What an optimal T2′ certificate looks like

Example 1: the singlet BHO (SMILES [B]O), in cc-pVDZ

The singlet BHO (SMILES [B]O). Its nuclei are fixed at these points, in Å:
B 0 0 0.856
O 0 0 −0.37
H 0 0 −1.32
We keep 10 electrons in 31 localized RHF/cc-pVDZ orbitals, and freeze 4 core electrons. Filled in Hartree–Fock: 1 = sp(B), 2 = σ(B–O), 3 = px(O), 4 = py(O), 5 = σ(O–H). Empty: 6 = px(B), 7 = py(B), 8 = σ*(B–O), 9 = σ*(O–H). Outer (empty, and beyond the valence shells): 10–18 = s, px, py, pz, dxy, dyz, dz², dxz, dx²−y² on B; 19–27 = s, px, py, pz, dxy, dyz, dz², dxz, dx²−y² on O; 28–31 = s, px, py, pz on H.

H is the Hamiltonian in these orbitals, defined by its integrals rounded to doubles, and E₀ is its lowest singlet energy, in this finite basis and not the continuum. Energies are in millihartree, measured from the Hartree–Fock energy, rounded to −100.09752 hartree. Hartree–Fock means the solution that our iterations reach, which need not be the lowest. Bounds are proved, rounding errors included, and other numbers are only computed. The bounds are rounded outwards, and the windows between them come from the printed numbers. A solve can stop short of its optimum, usually by under 0.1 millihartree, so two solves of the same program can differ slightly.

A lower bound L comes from a semidefinite program that writes H − L as a sum of squares, plus terms that vanish at this electron number and spin. The P, Q and G conditions supply the squares O†O in which O is a sum of terms a_p a_q (P), of terms a†_p a†_q (Q), or of terms a†_p a_q and a constant (G). The T2′ condition supplies (C + u)†(C + u) + (C + v)(C + v)†, whose three-body parts cancel. Here C is a sum of cubic terms a†_p a_q a_r, and u and v are sums of single annihilators. We use the doublet part of T2′, in which C has spin ½ and is a sum of terms E_pq a_r, where E_pq = a†_p↑ a_q↑ + a†_p↓ a_q↓. The dual program minimizes the energy over one- and two-electron density matrices that give the vanishing terms a zero mean and no allowed square a negative one. No real state need have these relaxed density matrices. A square's mean is a quadratic form in its coefficients, so each condition says that this form's matrix has no negative eigenvalue. To write it, we normal-order the terms with respect to Hartree–Fock, and count distinct products of spin-orbital operators as orthonormal.

An upper bound comes from a trial state, for which we try two or more choices of orbitals and starting point, suggested by a rough solve with T2′, and keep the most promising. Apart from the bound, we compute the state's second-order perturbation correction, from a random sample of its terms if there are too many to sum. After the rough solve, each solve starts near the trial state's density matrices or from an earlier solution, so a relaxed value that hardly affects the lower bound can stay too close to the trial state's.

A selected-CI trial state of about 2 million determinants in natural orbitals gives E₀ ≤ −274.3, and second-order perturbation theory would lower its energy by 0.46. P, Q and G give E₀ ≥ −334.2, so the window between the bounds is 59.9 wide. Adding T2′ gives E₀ ≥ −276.3, a window of 2.0.

Where the energy is. The pair energy of two occupied orbitals is the mean of the terms of H that move an electron from each into the empty orbitals.
pair (a selection) | in the trial state | relaxed, with P, Q and G | relaxed, with T2′ too
1,1: sp(B), sp(B) | −34.9 | −38.0 | −35.2
2,4: σ(B–O), py(O) | −22.5 | −27.5 | −22.7
3,3: px(O), px(O) | −19.9 | −24.8 | −20.2
3,4: px(O), py(O) | −34.2 | −38.2 | −34.5
4,5: py(O), σ(O–H) | −23.3 | −27.9 | −23.5
5,5: σ(O–H), σ(O–H) | −24.1 | −32.9 | −24.3

Where the slack is. The certificate isn't unique, since a conserved quantity such as N̂ times an annihilator can be moved between C and u and v. We move all of those out of C, which makes its coefficients traceless. A block's weight is the sum of its squared coefficients, its rank counts its orthogonal squares that weigh over 1 millihartree, and its slack is the mean of its squares in the trial state. The slacks add up to the window, apart from rounding. A spin multiplet of squares counts once in the rank, and in full in the weight. With T2′, the ranks can depend on how many squares our solver starts with, and need not be what the optimum requires. With P, Q and G alone:
block | rank | weight | slack
singlet P | 344 | 53000 | 11.68
triplet P | 287 | 110000 | 9.34
singlet Q | 10 | 1300 | 2.58
triplet Q | 0 | under 1 | 0.00
singlet G | 129 | 52000 | 24.24
triplet G | 77 | 27000 | 12.04
With T2′:
block | rank | weight | slack
singlet P | 172 | 18000 | 0.05
triplet P | 130 | 19000 | 0.02
singlet Q | 1 | 2.2 | 0.00
triplet Q | 0 | under 1 | 0.00
singlet G | 18 | 3100 | 0.24
triplet G | 10 | 140 | 0.00
T2′ | 40 | 76000 | 1.67

Dressed annihilators. The Hartree–Fock state is annihilated by a_s if s is empty and by a†_s if s is filled. So call a_s the leading term of s, in u if s is empty and in v if it is filled. Let Z be the Gram matrix of the T2′ squares' coefficients, shared equally between the two spins, and let W be its block on the leading terms. Column s of Z W⁻¹ defines a square τ_s with the coefficient 1 on the leading term of s and 0 on the other leading terms. With no repulsion, W could be f − μ on the empty orbitals and μ − f on the filled ones, for the Fock matrix f and a Fermi level μ. The table compares them, for the valence orbitals and one outer orbital of each type. It then gives, in thousandths, the trial state's mean of the leading term's square alone (n_s or 1 − n_s, for one spin), its mean of τ_s, and the mean of τ_s at the relaxed density matrices of P, Q and G, where a negative value is a violation. We start the solver with each W_ss near |f_ss − μ|. We stop it once the bound has settled, so a W_ss that hardly affects the bound can still be well off its optimal value.
orbital (a selection) | f_ss | W_ss | leading term alone | τ_s | τ_s, relaxed
1 sp(B) | −355 | 153 | 48.4 | 0.48 | 3.3
2 σ(B–O) | −1243 | 860 | 11.1 | 0.11 | −6.5
3 px(O) | −613 | 307 | 22.0 | 0.28 | −7.6
4 py(O) | −613 | 307 | 22.0 | 0.28 | −7.6
5 σ(O–H) | −1096 | 763 | 14.8 | 0.12 | −7.9
6 px(B) | 233 | 79 | 27.7 | 0.30 | −6.7
7 py(B) | 233 | 79 | 27.7 | 0.30 | −6.7
8 σ*(B–O) | 770 | 552 | 9.6 | 0.09 | −3.2
9 σ*(O–H) | 515 | 300 | 11.4 | 0.20 | 1.0
10 outer s(B) | 662 | 509 | 3.9 | 0.03 | 0.0
11 outer px(B) | 469 | 353 | 0.7 | 0.02 | −0.1
14 outer dxy(B) | 947 | 761 | 1.1 | 0.01 | −0.4
19 outer s(O) | 2020 | 1742 | 1.4 | 0.01 | −0.3
20 outer px(O) | 1263 | 1020 | 5.2 | 0.03 | −0.2
23 outer dxy(O) | 2884 | 2564 | 2.0 | 0.01 | −0.8
28 outer s(H) | 666 | 484 | 1.0 | 0.09 | 0.2
29 outer px(H) | 1688 | 1459 | 0.9 | 0.01 | −0.1

Off the diagonal:
orbitals (a selection) | f_st | W_st
2,5 (occupied) | −263 | 230
1,2 (occupied) | −98 | 90
19,25 (empty) | 697 | 660
25,28 (empty) | 592 | 540
25,31 (empty) | −585 | −569
26,29 (empty) | 430 | 413

Double excitations. If the state has the amplitude t on the excitation i↑ j↓ → a↑ b↓, then to first order τ_a needs the term −t E_bj a_i and τ_i the term t E_jb a_a, in order to vanish on it. First-order perturbation theory with the diagonal of f gives t = −(ai|bj)/Δ, where Δ = f_aa + f_bb − f_ii − f_jj. The trial state's counterpart is ⟨a†_a↑ a†_b↓ a_j↓ a_i↑⟩.
i,j → a,b (a selection) | (ai|bj) | Δ | first-order t | trial state | coefficient in τ_a | in τ_i
1,1 → 7,7: sp(B), sp(B) → py(B), py(B) | 77 | 1176 | −0.065 | −0.117 | 0.102 | −0.124
1,1 → 8,8: sp(B), sp(B) → σ*(B–O), σ*(B–O) | 43 | 2250 | −0.019 | −0.032 | 0.037 | −0.031
1,1 → 10,10: sp(B), sp(B) → outer s(B), outer s(B) | 56 | 2034 | −0.028 | −0.035 | 0.041 | −0.024
1,1 → 15,7: sp(B), sp(B) → outer dyz(B), py(B) | 40 | 2175 | −0.018 | −0.031 | 0.028 | −0.024
1,4 → 7,18: sp(B), py(O) → py(B), outer dx²−y²(B) | −21 | 2148 | 0.010 | 0.014 | −0.014 | 0.007
2,2 → 8,8: σ(B–O), σ(B–O) → σ*(B–O), σ*(B–O) | 123 | 4026 | −0.031 | −0.031 | 0.031 | −0.030
2,2 → 25,25: σ(B–O), σ(B–O) → outer dz²(O), outer dz²(O) | 101 | 9716 | −0.010 | −0.013 | 0.013 | −0.014
2,3 → 8,6: σ(B–O), px(O) → σ*(B–O), px(B) | 71 | 2859 | −0.025 | −0.025 | 0.025 | −0.023
2,4 → 8,21: σ(B–O), py(O) → σ*(B–O), outer py(O) | 75 | 3889 | −0.019 | −0.018 | 0.018 | −0.015
3,3 → 6,6: px(O), px(O) → px(B), px(B) | 73 | 1692 | −0.043 | −0.048 | 0.052 | −0.056
3,3 → 6,17: px(O), px(O) → px(B), outer dxz(B) | −31 | 2691 | 0.012 | 0.014 | −0.016 | 0.012
3,3 → 6,20: px(O), px(O) → px(B), outer px(O) | 58 | 2722 | −0.021 | −0.021 | 0.021 | −0.018
3,3 → 26,26: px(O), px(O) → outer dxz(O), outer dxz(O) | 100 | 7534 | −0.013 | −0.015 | 0.016 | −0.012
3,4 → 20,21: px(O), py(O) → outer px(O), outer py(O) | 87 | 3752 | −0.023 | −0.022 | 0.025 | −0.018
3,5 → 6,9: px(O), σ(O–H) → px(B), σ*(O–H) | −50 | 2457 | 0.020 | 0.019 | −0.019 | 0.020
3,5 → 20,9: px(O), σ(O–H) → outer px(O), σ*(O–H) | −82 | 3487 | 0.024 | 0.023 | −0.025 | 0.019
4,3 → 7,6: py(O), px(O) → py(B), px(B) | 59 | 1692 | −0.035 | −0.035 | 0.042 | −0.043
4,3 → 7,20: py(O), px(O) → py(B), outer px(O) | 49 | 2722 | −0.018 | −0.015 | 0.013 | −0.014
4,4 → 21,21: py(O), py(O) → outer py(O), outer py(O) | 115 | 3752 | −0.031 | −0.031 | 0.035 | −0.024
5,5 → 9,9: σ(O–H), σ(O–H) → σ*(O–H), σ*(O–H) | 172 | 3222 | −0.053 | −0.064 | 0.058 | −0.058

Other terms. These are the largest coefficients of E_pq a_r in some of the τ_s. Before each we give the integral (sr|pq), to which its product with a†_s contributes.

τ_2, led by σ(B–O):
p,q,r | (sr|pq) | coefficient
8,16,2: σ*(B–O), outer dz²(B), σ(B–O) | 154 | −0.07
2,2,2: σ(B–O), σ(B–O), σ(B–O) | 910 | −0.06
9,25,2: σ*(O–H), outer dz²(O), σ(B–O) | −84 | 0.06
10,10,8: outer s(B), outer s(B), σ*(B–O) | 23 | −0.05
19,8,8: outer s(O), σ*(B–O), σ*(B–O) | −53 | 0.04
29,29,9: outer px(H), outer px(H), σ*(O–H) | 40 | −0.04
30,30,9: outer py(H), outer py(H), σ*(O–H) | 40 | −0.04
8,8,2: σ*(B–O), σ*(B–O), σ(B–O) | 636 | −0.04

τ_7, led by py(B):
p,q,r | (sr|pq) | coefficient
12,10,1: outer py(B), outer s(B), sp(B) | 56 | 0.13
10,12,1: outer s(B), outer py(B), sp(B) | 56 | 0.13
10,1,12: outer s(B), sp(B), outer py(B) | 53 | 0.12
12,7,7: outer py(B), py(B), py(B) | −107 | −0.11
6,1,14: px(B), sp(B), outer dxy(B) | 56 | 0.11
7,1,18: py(B), sp(B), outer dx²−y²(B) | −56 | −0.11
1,1,7: sp(B), sp(B), py(B) | 434 | 0.11
13,1,12: outer pz(B), sp(B), outer py(B) | 28 | 0.11

How the squares rebuild H. The term a†_s↑ a†_p↓ a_q↓ a_r↑ has the coefficient (sr|pq) in H. The T2′ squares supply it through products of a cubic term with a single operator from u or v, which can carry any of the four indices, and through products of two cubic terms. Up to rounding, the parts in each row add up to the integral.
integral (a selection) | value | single s | single r | single p | single q | two cubic terms | P | Q and G
(2,3|2,3) | 102 | 37 | 9 | 37 | 9 | 6 | 0 | 3
(2,3|2,26) | 76 | 12 | 1 | 13 | 44 | 2 | 0 | 5
(2,3|19,20) | 65 | 21 | 16 | 6 | 6 | 13 | 0 | 4
(2,3|27,3) | 81 | 4 | 4 | 53 | 5 | 2 | 0 | 13
(2,8|2,8) | 123 | 25 | 25 | 25 | 25 | 8 | 1 | 14
(3,5|3,5) | 59 | 5 | 23 | 5 | 23 | 1 | 1 | 1
(3,5|19,20) | 49 | 8 | 21 | 10 | 0 | 7 | 0 | 2
(5,9|5,9) | 172 | 43 | 24 | 43 | 24 | 12 | 11 | 16
(5,9|19,9) | −63 | −35 | 0 | −10 | 2 | −6 | −2 | −12
(5,9|31,9) | −90 | 22 | −4 | −11 | −5 | −40 | −24 | −27
(9,29|9,29) | 88 | −1 | 19 | −1 | 19 | −4 | 57 | 0
(9,31|9,31) | 121 | 0 | 36 | 0 | 36 | −4 | 51 | 2

Example 2: metaboric acid with its O1–B bond stretched to 2.00 Å, in 6-31G

The definitions and methods carry over from above, with every symbol now referring to this example.

Metaboric acid (BHO₂, SMILES OB=O, with its heavy atoms numbered from the left), with its O1–B bond stretched from 1.30 to 2.00 Å. Its nuclei are fixed at these points, in Å:
O1 0.134 −1.588 0
B −0.021 0.406 0
O3 −0.041 1.602 0
H −0.636 −2.148 0
We keep 16 electrons in 26 localized RHF/6-31G orbitals, and freeze 6 core electrons. Filled in Hartree–Fock: 1 = sp(O1), 2 = pz(O1), 3 = σ(O1–B), 4 = σ(O1–H), 5 = σ(B–O3), 6 = πz(B–O3), 7 = π(B–O3), 8 = sp(O3). Empty: 9 = σ*(O1–B), 10 = σ*(O1–H), 11 = σ*(B–O3), 12 = πz*(B–O3), 13 = π*(B–O3). Outer (empty, and beyond the valence shells): 14–17 = s, px, py, pz on O1; 18–21 = s, px, py, pz on B; 22–25 = s, px, py, pz on O3; 26 = s on H.

Energies are in millihartree, measured from the Hartree–Fock energy, rounded to −174.84922 hartree.

A selected-CI trial state of about 1 million determinants in natural orbitals gives E₀ ≤ −347.5, and second-order perturbation theory would lower its energy by 2.4. P, Q and G give E₀ ≥ −415.7, so the window between the bounds is 68.2 wide. Adding T2′ gives E₀ ≥ −352.8, a window of 5.3.

Where the energy is.
pair (a selection) | in the trial state | relaxed, with P, Q and G | relaxed, with T2′ too
2,3: pz(O1), σ(O1–B) | −18.4 | −22.2 | −18.9
3,3: σ(O1–B), σ(O1–B) | −37.4 | −41.1 | −37.5
4,4: σ(O1–H), σ(O1–H) | −19.1 | −23.9 | −19.4
5,6: σ(B–O3), πz(B–O3) | −18.5 | −22.2 | −18.9
5,7: σ(B–O3), π(B–O3) | −18.7 | −22.4 | −19.0
6,6: πz(B–O3), πz(B–O3) | −18.4 | −21.3 | −18.7
6,7: πz(B–O3), π(B–O3) | −32.0 | −36.0 | −32.4
6,8: πz(B–O3), sp(O3) | −16.5 | −19.6 | −16.9
7,7: π(B–O3), π(B–O3) | −18.8 | −21.6 | −19.1
7,8: π(B–O3), sp(O3) | −16.6 | −19.8 | −16.9

Where the slack is. With P, Q and G alone:
block | rank | weight | slack
singlet P | 158 | 14000 | 6.19
triplet P | 121 | 29000 | 8.73
singlet Q | 26 | 2100 | 4.32
triplet Q | 4 | 470 | 1.36
singlet G | 147 | 33000 | 35.79
triplet G | 90 | 13000 | 11.70
With T2′:
block | rank | weight | slack
singlet P | 68 | 4900 | 0.09
triplet P | 47 | 3700 | 0.01
singlet Q | 6 | 680 | 0.10
triplet Q | 0 | under 1 | 0.00
singlet G | 21 | 2700 | 0.69
triplet G | 11 | 360 | 0.01
T2′ | 31 | 41000 | 4.28

Dressed annihilators.
orbital (a selection) | f_ss | W_ss | leading term alone | τ_s | τ_s, relaxed
1 sp(O1) | −851 | 377 | 13.3 | 0.52 | −4.9
2 pz(O1) | −526 | 77 | 13.3 | 0.79 | 4.2
3 σ(O1–B) | −612 | 243 | 59.3 | 1.05 | −19.8
4 σ(O1–H) | −1035 | 601 | 13.7 | 0.22 | −4.2
5 σ(B–O3) | −1289 | 770 | 10.2 | 0.23 | −4.5
6 πz(B–O3) | −555 | 162 | 30.1 | 0.83 | −6.6
7 π(B–O3) | −554 | 162 | 30.9 | 0.79 | −7.1
8 sp(O3) | −753 | 288 | 11.3 | 0.55 | −5.6
9 σ*(O1–B) | 125 | 87 | 60.1 | 2.86 | −8.5
10 σ*(O1–H) | 532 | 457 | 12.6 | 0.25 | −2.7
11 σ*(B–O3) | 733 | 652 | 10.8 | 0.36 | −3.9
12 πz*(B–O3) | 199 | 179 | 29.0 | 0.57 | −13.6
13 π*(B–O3) | 199 | 172 | 27.4 | 0.59 | −11.0
14 outer s(O1) | 1635 | 1494 | 3.4 | 0.07 | −0.5
15 outer px(O1) | 1254 | 1118 | 4.9 | 0.08 | −1.1
18 outer s(B) | 688 | 632 | 1.5 | 0.08 | −0.2
19 outer px(B) | 557 | 525 | 1.2 | 0.09 | −0.4
26 outer s(H) | 882 | 798 | 1.0 | 0.06 | −0.2

Off the diagonal:
orbitals (a selection) | f_st | W_st
1,4 (occupied) | −315 | 278
5,8 (occupied) | −253 | 215
1,3 (occupied) | −172 | 138
3,4 (occupied) | −102 | 79
10,26 (empty) | 390 | 324
11,20 (empty) | −269 | −228
11,18 (empty) | −237 | −203
11,22 (empty) | 209 | 182

Double excitations.
i,j → a,b (a selection) | (ai|bj) | Δ | first-order t | trial state | coefficient in τ_a | in τ_i
1,1 → 9,9: sp(O1), sp(O1) → σ*(O1–B), σ*(O1–B) | 45 | 1952 | −0.023 | −0.028 | 0.020 | −0.052
1,1 → 15,15: sp(O1), sp(O1) → outer px(O1), outer px(O1) | 85 | 4210 | −0.020 | −0.024 | 0.027 | −0.021
1,2 → 15,17: sp(O1), pz(O1) → outer px(O1), outer pz(O1) | 74 | 3810 | −0.019 | −0.021 | 0.023 | −0.019
2,1 → 17,14: pz(O1), sp(O1) → outer pz(O1), outer s(O1) | 87 | 4191 | −0.021 | −0.022 | 0.022 | −0.013
2,2 → 17,17: pz(O1), pz(O1) → outer pz(O1), outer pz(O1) | 153 | 3410 | −0.045 | −0.050 | 0.050 | −0.027
3,1 → 9,9: σ(O1–B), sp(O1) → σ*(O1–B), σ*(O1–B) | −4 | 1713 | 0.002 | 0.041 | −0.049 | 0.042
3,2 → 9,12: σ(O1–B), pz(O1) → σ*(O1–B), πz*(B–O3) | −35 | 1462 | 0.024 | 0.030 | −0.017 | 0.033
3,2 → 9,17: σ(O1–B), pz(O1) → σ*(O1–B), outer pz(O1) | −91 | 2442 | 0.037 | 0.030 | −0.035 | 0.031
3,3 → 9,9: σ(O1–B), σ(O1–B) → σ*(O1–B), σ*(O1–B) | 176 | 1474 | −0.119 | −0.186 | 0.203 | −0.189
3,4 → 9,10: σ(O1–B), σ(O1–H) → σ*(O1–B), σ*(O1–H) | 71 | 2304 | −0.031 | −0.027 | 0.029 | −0.028
3,7 → 13,9: σ(O1–B), π(B–O3) → π*(B–O3), σ*(O1–B) | −11 | 1490 | 0.007 | 0.027 | −0.024 | 0.022
4,2 → 10,17: σ(O1–H), pz(O1) → σ*(O1–H), outer pz(O1) | −97 | 3272 | 0.030 | 0.029 | −0.024 | 0.028
4,4 → 10,10: σ(O1–H), σ(O1–H) → σ*(O1–H), σ*(O1–H) | 177 | 3134 | −0.056 | −0.074 | 0.060 | −0.069
5,5 → 11,11: σ(B–O3), σ(B–O3) → σ*(B–O3), σ*(B–O3) | 135 | 4044 | −0.033 | −0.036 | 0.026 | −0.039
5,6 → 11,12: σ(B–O3), πz(B–O3) → σ*(B–O3), πz*(B–O3) | 97 | 2776 | −0.035 | −0.035 | 0.025 | −0.038
5,7 → 11,13: σ(B–O3), π(B–O3) → σ*(B–O3), π*(B–O3) | 98 | 2775 | −0.035 | −0.035 | 0.025 | −0.038
6,6 → 12,12: πz(B–O3), πz(B–O3) → πz*(B–O3), πz*(B–O3) | 123 | 1508 | −0.082 | −0.091 | 0.086 | −0.105
6,6 → 12,25: πz(B–O3), πz(B–O3) → πz*(B–O3), outer pz(O3) | 65 | 2555 | −0.025 | −0.022 | 0.022 | −0.017
6,6 → 25,25: πz(B–O3), πz(B–O3) → outer pz(O3), outer pz(O3) | 102 | 3602 | −0.028 | −0.026 | 0.032 | −0.023
6,7 → 12,13: πz(B–O3), π(B–O3) → πz*(B–O3), π*(B–O3) | 100 | 1507 | −0.066 | −0.064 | 0.067 | −0.077
7,6 → 12,13: π(B–O3), πz(B–O3) → πz*(B–O3), π*(B–O3) | 12 | 1507 | −0.008 | −0.020 | 0.014 | −0.019
7,7 → 13,13: π(B–O3), π(B–O3) → π*(B–O3), π*(B–O3) | 124 | 1506 | −0.082 | −0.093 | 0.095 | −0.100
7,7 → 23,13: π(B–O3), π(B–O3) → outer px(O3), π*(B–O3) | 65 | 2557 | −0.025 | −0.021 | 0.022 | −0.051
7,7 → 23,23: π(B–O3), π(B–O3) → outer px(O3), outer px(O3) | 102 | 3608 | −0.028 | −0.026 | 0.032 | −0.025

Other terms.

τ_2, led by pz(O1):
p,q,r | (sr|pq) | coefficient
17,17,2: outer pz(O1), outer pz(O1), pz(O1) | 645 | −0.31
2,2,2: pz(O1), pz(O1), pz(O1) | 759 | −0.25
4,4,2: σ(O1–H), σ(O1–H), pz(O1) | 650 | −0.22
14,14,2: outer s(O1), outer s(O1), pz(O1) | 567 | −0.20
1,1,2: sp(O1), sp(O1), pz(O1) | 718 | −0.20
26,26,2: outer s(H), outer s(H), pz(O1) | 358 | −0.20
10,10,2: σ*(O1–H), σ*(O1–H), pz(O1) | 547 | −0.20
15,15,2: outer px(O1), outer px(O1), pz(O1) | 560 | −0.20

τ_7, led by π(B–O3):
p,q,r | (sr|pq) | coefficient
13,7,23: π*(B–O3), π(B–O3), outer px(O3) | 65 | −0.17
23,23,7: outer px(O3), outer px(O3), π(B–O3) | 558 | −0.16
8,8,13: sp(O3), sp(O3), π*(B–O3) | −193 | 0.16
23,23,13: outer px(O3), outer px(O3), π*(B–O3) | −137 | 0.13
23,13,23: outer px(O3), π*(B–O3), outer px(O3) | −65 | 0.13
22,22,7: outer s(O3), outer s(O3), π(B–O3) | 517 | −0.13
7,7,13: π(B–O3), π(B–O3), π*(B–O3) | −137 | 0.12
5,7,8: σ(B–O3), π(B–O3), sp(O3) | 42 | −0.12

τ_12, led by πz*(B–O3):
p,q,r | (sr|pq) | coefficient
8,8,6: sp(O3), sp(O3), πz(B–O3) | −193 | −0.17
6,6,6: πz(B–O3), πz(B–O3), πz(B–O3) | −138 | −0.12
25,25,6: outer pz(O3), outer pz(O3), πz(B–O3) | −136 | −0.11
5,6,8: σ(B–O3), πz(B–O3), sp(O3) | −39 | −0.10
8,6,8: sp(O3), πz(B–O3), sp(O3) | −44 | −0.10
24,24,6: outer py(O3), outer py(O3), πz(B–O3) | −115 | −0.09
21,12,12: outer pz(B), πz*(B–O3), πz*(B–O3) | −91 | −0.09
6,5,11: πz(B–O3), σ(B–O3), σ*(B–O3) | 50 | 0.09

τ_13, led by π*(B–O3):
p,q,r | (sr|pq) | coefficient
8,8,7: sp(O3), sp(O3), π(B–O3) | −193 | −0.18
7,7,7: π(B–O3), π(B–O3), π(B–O3) | −137 | −0.13
23,23,7: outer px(O3), outer px(O3), π(B–O3) | −137 | −0.11
5,7,8: σ(B–O3), π(B–O3), sp(O3) | −39 | −0.11
8,7,8: sp(O3), π(B–O3), sp(O3) | −44 | −0.11
24,24,7: outer py(O3), outer py(O3), π(B–O3) | −116 | −0.10
9,9,7: σ*(O1–B), σ*(O1–B), π(B–O3) | 60 | 0.10
13,7,7: π*(B–O3), π(B–O3), π(B–O3) | 124 | 0.10

How the squares rebuild H.
integral (a selection) | value | single s | single r | single p | single q | two cubic terms | P | Q and G
(1,2|1,2) | 106 | 13 | 5 | 13 | 5 | 1 | 0 | 68
(1,2|14,17) | 76 | 24 | 11 | 7 | 23 | 11 | 0 | 0
(2,17|9,16) | 81 | 1 | 31 | 0 | 29 | 2 | 0 | 17
(3,9|3,9) | 176 | 43 | 14 | 43 | 14 | 35 | 4 | 21
(3,9|16,9) | −93 | −16 | 0 | −32 | −3 | −18 | −2 | −21
(4,10|4,10) | 177 | 35 | 35 | 35 | 35 | 0 | 10 | 27
(5,6|5,6) | 93 | 31 | 6 | 31 | 6 | 8 | 0 | 10
(5,7|22,23) | 56 | 21 | 10 | 3 | 11 | 11 | 0 | 0
(14,15|14,15) | 69 | −7 | 15 | −7 | 15 | 18 | 35 | 0
(14,17|14,17) | 77 | 9 | 13 | 9 | 13 | 16 | 15 | 0